Delsarte–Yudin bounds for 26 particles on the sphere S² with the Gaussian core exp(−8r²)

N = 26 classical particles lie on the unit sphere in ℝ³, and r is the chord between two. The energy E sums exp(−8r²) over all 325 pairs, and E₀ is its minimum.

Bounds are rounded outwards (lower ones down, upper ones up). Gaps come from the printed bounds, and shares of the gap are rounded so that they add up.

With t = x·y = 1 − r²/2, a pair has f(t) = exp(16t − 16). The zonal polynomials of S² are P₁ = t, P₂ = (3t² − 1)/2, P₃ = (5t³ − 3t)/2, P₄ = (35t⁴ − 30t² + 3)/8, P₅ = (63t⁵ − 70t³ + 15t)/8, P₆ = (231t⁶ − 315t⁴ + 105t² − 5)/16, P₇ = (429t⁷ − 693t⁵ + 315t³ − 35t)/16, … By the addition theorem, each structure factor S_k = 1 + (1/13) Σ_pairs P_k(t) is a sum of squares. For h = Σ c_k P_k,
E = 338 c₀ − 13 h(1) + Σ_pairs (f − h) + 13 Σ_(k≥1) c_k S_k,
so E₀ ≥ 338 c₀ − 13 h(1) if h ≤ f and c₁, c₂, … ≥ 0.

Where should h touch f? The uniform moments are ⟨t^j⟩ = 0, 1/3, 0, 1/5, 0, 1/7, 0, 1/9, 0, … If S₁ to S_m vanished, a particle's 25 partners would have Σ t^j = 26⟨t^j⟩ − 1 = −1, 23/3, −1, 21/5, −1, 19/7, −1, 17/9, −1, … up to j = m. Rule m, the Gauss or Radau quadrature for these sums, puts w partners at each root t of a polynomial. As f's derivatives are nonnegative, its Hermite interpolant there is an h ≤ f. Each has c_k ≥ 0, and proves E₀ ≥ 13 Σ w f. The last column is the rule's own 1 + Σ w P_(m+1)(t), which no real configuration can make negative. All entries are calculated from the unrounded t and w.
m | polynomial | t (w) | f(t) | lower bound | S_(m+1)
1 | 25t + 1 | −1/25 (25) | 5.934×10⁻⁸ | 1×10⁻⁵ | −11
2 | (t + 1)(18t − 5) | −1 (6.22), 5/18 (18.78) | 1.266×10⁻¹⁴, 9.583×10⁻⁶ | 0.002 | −12
3 | 33t² + 3t − 10 | −0.598 (12.38), 0.507 (12.62) | 7.894×10⁻¹², 0.0003746 | 0.06 | −7.8
4 | (t + 1)(25t² − 7t − 5) | −1 (2.73), −0.329 (12.62), 0.609 (9.65) | 1.266×10⁻¹⁴, 5.859×10⁻¹⁰, 0.001907 | 0.239 | −7.6
5 | 85t³ + 15t² − 45t − 3 | −0.790 (6.73), −0.066 (10.86), 0.679 (7.41) | 3.644×10⁻¹³, 3.929×10⁻⁸, 0.005912 | 0.569 | −5.0
6 | (t + 1)(245t³ − 45t² − 105t + 9) | −1 (1.48), −0.613 (7.81), 0.084 (9.44), 0.713 (6.27) | 1.266×10⁻¹⁴, 6.182×10⁻¹², 4.320×10⁻⁷, 0.01008 | 0.822 | −3.9
7 | 175t⁴ + 70t³ − 120t² − 30t + 9 | −0.882 (3.85), −0.432 (7.44), 0.185 (8.07), 0.730 (5.65) | 8.350×10⁻¹⁴, 1.115×10⁻¹⁰, 2.167×10⁻⁶, 0.01320 | 0.969 | −0.76
8 | (t + 1)(189t⁴ + 56t³ − 126t² − 24t + 9) | −1 (0.52), −0.832 (3.98), −0.394 (7.11), 0.199 (7.81), 0.731 (5.58) | 1.266×10⁻¹⁴, 1.875×10⁻¹³, 2.043×10⁻¹⁰, 2.697×10⁻⁶, 0.01355 | 0.983 | 5.3
At m = 9, 63t⁵ + 315t⁴ + 70t³ − 210t² − 45t + 15 has a root outside (−1, 1). Rule 8 has S₁₀ = 5.3, S₁₁ = −3.8, S₁₂ = 0.82, S₁₃ = 0.16, S₁₄ = 0.71.

For an explicit h of degree 6, round the nodes to −1, −0.6, −0.6, 0.1, 0.1, 0.7, 0.7 (doubled where h is tangent). Calculated unrounded and shown to 5 decimals (or to one digit where that would give 0), f's divided differences are
order 0: 1×10⁻¹⁴, 8×10⁻¹², 8×10⁻¹², 6×10⁻⁷, 6×10⁻⁷, 0.00823, 0.00823
order 1: 2×10⁻¹¹, 1×10⁻¹⁰, 8×10⁻⁷, 0.00001, 0.01372, 0.13168
order 2: 3×10⁻¹⁰, 1×10⁻⁶, 0.00001, 0.02284, 0.1966
order 3: 1×10⁻⁶, 0.00001, 0.01756, 0.2896
order 4: 0.00001, 0.0135, 0.20926
order 5: 0.00793, 0.15058
order 6: 0.08391
h = 1×10⁻¹⁴ + (2×10⁻¹¹)(t + 1) + (3×10⁻¹⁰)(t + 1)(t + 0.6) + (1×10⁻⁶)(t + 1)(t + 0.6)² + 0.00001(t + 1)(t + 0.6)²(t − 0.1) + 0.00793(t + 1)(t + 0.6)²(t − 0.1)² + 0.08391(t + 1)(t + 0.6)²(t − 0.1)²(t − 0.7)
= −0.00018 + 0.00317t − 0.00827t² − 0.05151t³ − 0.00678t⁴ + 0.11702t⁵ + 0.08391t⁶
= 0.00769 + 0.02242 P₁ + 0.03057 P₂ + 0.0314 P₃ + 0.02461 P₄ + 0.01486 P₅ + 0.00581 P₆.
Here f − h = (t + 1)(t + 0.6)²(t − 0.1)²(t − 0.7)² f⁽⁷⁾(ξ)/5040 ≥ 0, h(1) = 0.13736 and E₀ ≥ 0.81.

Rule 8 violates S₁₁ ≥ 0. Linear programs go further, with h ≤ f proved in interval arithmetic.
degree | k > 8 held at S_k ≈ 0 | nearest shells t (w) with w ≥ 0.01, uncertified | lower bound | next S_k ≤ −0.002 (k ≤ 26) | seconds
11 | 11 | −0.341 (5.71), 0.205 (7.62), 0.732 (5.56) | 0.9871 | S₁₂ = −2.4 | 0.1
12 | 11, 12 | −0.198 (2.96), 0.216 (7.22), 0.732 (5.53) | 0.9909 | S₁₃ = −2.4 | 0.1
13 | 11, 12, 13 | 0.052 (3.73), 0.267 (4.89), 0.734 (5.45) | 1.0025 | S₁₄ = −0.30 | 0.09
14 | 11, 12, 13, 14 | 0.071 (4.08), 0.275 (4.47), 0.734 (5.45) | 1.0027 | S₁₅ = −0.40 | 0.1
26 | 11, 12, 13, 14, 15, 20, 22, 23, 24 | 0.129 (3.73), 0.296 (3.48), 0.734 (5.43) | 1.0052 | – | 0.2

The best of 1000 numerical descents has, numerically, the point group C2, 13 kinds of site and the Delaunay coordinations 5 (×12), 6 (×14), with t from −0.985 to 0.771. Its verified energy gives 1.0052 ≤ E₀ ≤ 1.0871. Relative to the upper bound, the gap is 100% at degree 1, 100% at 2, 94% at 3, 78% at 4, 48% at 5, 24% at 6, 11% at 7, 9.6% at 8, 9.2% at 11, 8.8% at 12, 7.8% at 13, 7.8% at 14 and 7.5% at 26.

Of the remaining gap of 0.0819, Σ (f − h) supplies 50.1% (all shares are uncertified, and from unrounded values). Here the trial's pairs are assigned to the relaxed optimum's nearest shell in t, for the first 7 of 9:
r | partners, relaxed | partners, trial | share of gap
0.729 | 5.43 | 5.54 | 42.7%
1.186 | 3.48 | 3.69 | 0.4%
1.320 | 3.73 | 2.62 | under 0.1%
1.394 | 1.19 | 2.15 | under 0.1%
1.587 | 0.90 | 0.77 | under 0.1%
1.687 | 5.12 | 4.38 | under 0.1%
1.802 | 1.56 | 2.38 | under 0.1%
The S_k supply 49.9%, with 18.0% from those that the next table leaves out. Forbidding P_k at degree 26 adds the last column to the relative gap. A 0 means zero within the solvers' tolerance.
k | c_k | relaxed S_k | trial S_k | share of gap | loss
1 | 0.0326 | 0 | 5.0×10⁻⁵ | under 0.1% | 92%
2 | 0.0444 | 0 | 0.00025 | 0.2% | 92%
5 | 0.0277 | 0 | 0.014 | 6.0% | 60%
6 | 0.0141 | 0 | 0.016 | 3.5% | 34%
7 | 0.00591 | 0 | 0.051 | 4.8% | 14%
8 | 0 | 0.24 | 0.78 | 0% | 0
9 | 0 | 5.9 | 4.9 | 0% | 0
10 | 0 | 2.0 | 1.8 | 0% | 0
11 | 0.00201 | 0 | 0.39 | 12.4% | 1.3%
15 | 0.000516 | 0 | 0.61 | 5.0% | 0.19%

No slack term can exceed the gap, so a ground state has every r ≥ 0.46 (by interval bounds on the last f − h; the trial's least is 0.677) and S₁ ≤ 0.0819/(13c₁) ≤ 0.20, or |Σx| ≤ 2.3.